Temple and Schur bounds for Cu₂Fe₂ as a butterfly

Sites 1, 3 are Cu²⁺ (s = 1/2); sites 2, 4 are Fe³⁺ (s = 5/2). H = Σ J Sᵢ·Sⱼ over 5 bonds (model values, cm⁻¹):
J = 80 on 2–3
J = 45 on 2–4
J = 40 on 1–3
J = 35 on 1–4
J = 20 on 1–2
Bound E(S), the lowest energy of total spin S, and find the ground state's spin.

Bounds are rounded outwards (lower ones down, upper ones up), and the squared elements w and the terms of Schur's sum are rounded up. Errors and differences come from the printed numbers.

With S(…) summing spins, H is H₀ = 20 S₁·S₂ + 45 S(1,2)·S(3,4) plus V = −5 S₁·S₃ − 10 S₁·S₄ + 35 S₂·S₃. If S(1,2) and S(3,4) have spins a and b, H₀ has Kambe's levels ε = −12.5 a(a+1) − 22.5 b(b+1) + 22.5 S(S+1) − 95. Piece by piece,
  −5 S₁·S₃ ≥ −5×(1/2)×(1/2) = −1.25
  −10 S₁·S₄ ≥ −10×(1/2)×(5/2) = −12.5
  35 S₂·S₃ ≥ −35×(1/2)×(5/2 + 1) = −61.25
So V ≥ −1.25 − 12.5 − 61.25 = −75.

By Weyl, a sector's nth level is at least its nth ε − 75; ρ is this bound for n = 2. Its first Kambe state has ⟨H⟩ = η ≥ E, where each bond of V adds J × projection factors × the dot product of the groups it joins. V's squared elements w to other states follow from 6j symbols, and only nonzero ones are listed. Temple gives E ≥ η − Σw/(ρ − η) if η < ρ. The Schur complement gives E ≥ L if L < ρ and Σ w/(ε − 75 − L) ≤ η − L.

S = 1, 4 multiplets: (a, b) = (3, 3) at ε = −470, (2, 3) at −395, (3, 2) at −335, (2, 2) at −260.
  η = −470 − 5×(1/6)×(1/6)×(−11) − 10×(1/6)×(5/6)×(−11) + 35×(5/6)×(1/6)×(−11) = −1520/3, between −506.667 and −506.666, and ρ = −470.
  To (2, 3) at −395: w = (−5 − 5×10 − 35)²×5/324 = 125
  To (3, 2) at −335: w = (−5 + 10 + 5×35)²×5/324 = 500
  To (2, 2) at −260: w = (−5 + 10 − 35)²×35/162 < 194.5
  Temple: E ≥ −506.667 − 819.5/36.666 ≥ −529.02.
  Schur: L = −515.26 works, as 125/45.26 + 500/105.26 + 194.5/180.26 ≤ 2.762 + 4.751 + 1.079 = 8.592 ≤ 8.593.

S = 0, 2 multiplets: (a, b) = (3, 3) at ε = −515, (2, 2) at −305.
  η = −515 − 5×(1/6)×(1/6)×(−12) − 10×(1/6)×(5/6)×(−12) + 35×(5/6)×(1/6)×(−12) = −555, and ρ = −380.
  To (2, 2) at −305: w = (−5 + 10 − 35)²×35/144 = 218.75
  Temple: E ≥ −555 − 218.75/175 ≥ −556.25.
  Schur: L = −556.25 works, as 218.75/176.25 ≤ 1.242 ≤ 1.25.

Diagonalization certifies −511.623 ≤ E(1) ≤ −511.622. Errors from that upper end, relative to η − E ≈ −506.666 + 511.622 = 4.956, with Schur and Ritz keeping the lowest Kambe states exactly:
  Weyl: ≥ −545 (673%)
  Temple: ≥ −529.02 (351%)
  1 state: ≥ −515.26 (73%), ≤ −506.666 (100%)
  2 states: ≥ −514.35 (55%), ≤ −509.29 (47%)
  3 states: ≥ −511.77 (3.0%), ≤ −511.39 (4.7%)
Second-order perturbation theory, −506.666 − 125/75 − 500/135 − 194.5/210 ≈ −512.96, is too low by 27% of η − E.

For other spins Weyl gives E(2) ≥ −455 from (3, 3), E(3) ≥ −320 from (3, 3), E(4) ≥ −140 from (3, 3), and no less for the rest. So S = 0 is lowest, by between −511.623 + 555 = 43.377 and −511.622 + 556.25 = 44.628 cm⁻¹.